Quantum free energy of scalar vibrations on the stacked dice lattice at T = 1/4

The infinite stacked dice lattice has sites A, B and C in each cell (r₁,r₂,r₃). The bonds are A–A(0,0,1), A–B, A–B(−1,0,0), A–B(0,−1,0), B–B(0,0,1), B–C, B–C(−1,0,0), B–C(0,−1,0), C–C(0,0,1) and their translates, where a bare letter means cell 0. Each site has one displacement u, with mass 1 on A, C and 4 on B. Bonds have energy ½κ(u − u′)², with κ = 1 on every bond. With ħ and Boltzmann's constant 1, bound W, the excess of the quantum over the classical free energy per mode.

Bounds are rounded outwards (lower ones down, upper ones up), and the gaps between them come from the printed numbers.

W is the mean of g = T ln(sinh y/y), y = 2√x, over the eigenvalues x = ω² of D, the matrix of force constants with each row divided by the mass of its site. As a sum of T ln(1 + x/ν²) over Matsubara frequencies ν, g(x) has derivatives of alternating sign. The absolute entries of D map the site weights (3, 1, 3) to (24, 7, 24), at most 8 times as much, so x ≤ 8.

Each of the two sites A and C has three springs to mass 4 and two springs to mass 1, so Dᵢᵢ = 5 and (D²)ᵢᵢ = 5² + 3×1/4 + 2×1 = 111/4.
Site B has two springs to mass 4 and six springs to mass 1, so Dᵢᵢ = 2 and (D²)ᵢᵢ = 2² + 2×1/16 + 6×1/4 = 45/8.

For k = 0, 1, …, the moments mₖ = ⟨xᵏ⟩ begin 1, 4, 163/8, 467/4, 91233/128, 289361/64, 30124351/1024, 99790359/512. The means of (8 − x)xᵏ begin 4, 93/8, 185/4, 28319/128, 75571/64, 6913857/1024.

A Gauss, Radau or Lobatto rule replaces the spectrum by a few weighted nodes with the same moments up to order K, fixing none, one or both ends of x's range as nodes. The others are the roots of a polynomial that is orthogonal under the weight which vanishes at those ends. The rule integrates a Hermite interpolant of g, whose remainder has one sign, so rules with a node at 0 give lower bounds and the others upper bounds.
K = 1: Lobatto gives (1/2) g(0) + (1/2) g(8), so W ≥ 0.403.
   Gauss gives g(4), so W ≤ 0.481.
K = 2: Radau gives (35/163) g(0) + (128/163) g(163/32), so W ≥ 0.454.
   Radau gives (128/163) g(93/32) + (35/163) g(8) ≈ 0.2923 + 0.1734, so W ≤ 0.466.
K = 3: Lobatto gives 0.13476 g(0) + 0.72658 g(370/93) + 0.13866 g(8) ≈ 0 + 0.3473 + 0.1120, so W ≥ 0.4593.
   Gauss, from the roots of 280x² − 2256x + 3319, gives 0.5068 g(1.937) + 0.4932 g(6.120) ≈ 0.1347 + 0.3274, so W ≤ 0.4621.
K = 4: Radau, from the roots of 53104x² − 483584x + 913283, gives 0.0667274 g(0) + 0.532964 g(2.67344) + 0.400309 g(6.43292) ≈ 0 + 0.18530 + 0.27577, so W ≥ 0.46107.
   Radau, from the roots of 51056x² − 355648x + 443267, gives 0.411199 g(1.62584) + 0.51840 g(5.3400) + 0.070398 g(8) ≈ 0.09404 + 0.31074 + 0.05686, so W ≤ 0.46164.
K = 5: Lobatto, from the roots of 7092272x² − 57250816x + 92794879, gives 0.04534 g(0) + 0.46430800 g(2.2454734) + 0.4442456 g(5.826808) + 0.04611 g(8) ≈ 0 + 0.139726 + 0.284335 + 0.037243, so W ≥ 0.46130.
   Gauss, from the roots of 975056x³ − 11639296x² + 39007441x − 32716896, gives 0.28693 g(1.2667) + 0.41624 g(3.9299) + 0.29683 g(6.7405) ≈ 0.05275 + 0.19707 + 0.21165, so W ≤ 0.46147.

Gaps are relative to the last row's midpoint, W ≈ 0.461, and K = 9 is skipped.
K | W ≥ | W ≤ | gap/W
6 | 0.461399 | 0.461437 | 0.0082%
7 | 0.461412 | 0.461425 | 0.0028%
8 | 0.4614181 | 0.4614215 | 0.00074%
10 | 0.46141975 | 0.46142006 | 6.7×10⁻⁵%
These rules and 16 exact moments took 0.1 s. The Wigner–Kirkwood series begins 2/3 − 163/360 + 1868/2835 − 3379/2800 ≈ −0.3340, with growing terms from the second on. Over a range of T, K = 8 gives:
T | W ≥ | W ≤
1 | 0.160170 | 0.160171
1/2 | 0.291039 | 0.291040
1/4 | 0.461418 | 0.461422
1/8 | 0.62377 | 0.62390
1/16 | 0.74738 | 0.74792

Doubling the mass of every C changes the moments to 1, 19/6, 107/8, 3263/48, 49557/128, …, and K = 10 then gives 0.38286481 ≤ W′ ≤ 0.38286507. The reduced isotopic partition-function ratio r per C has ln r = 3(W − W′)/T, so 0.9426561 ≤ ln r ≤ 0.9426630, where Bigeleisen and Mayer's first-order formula gives 1.67.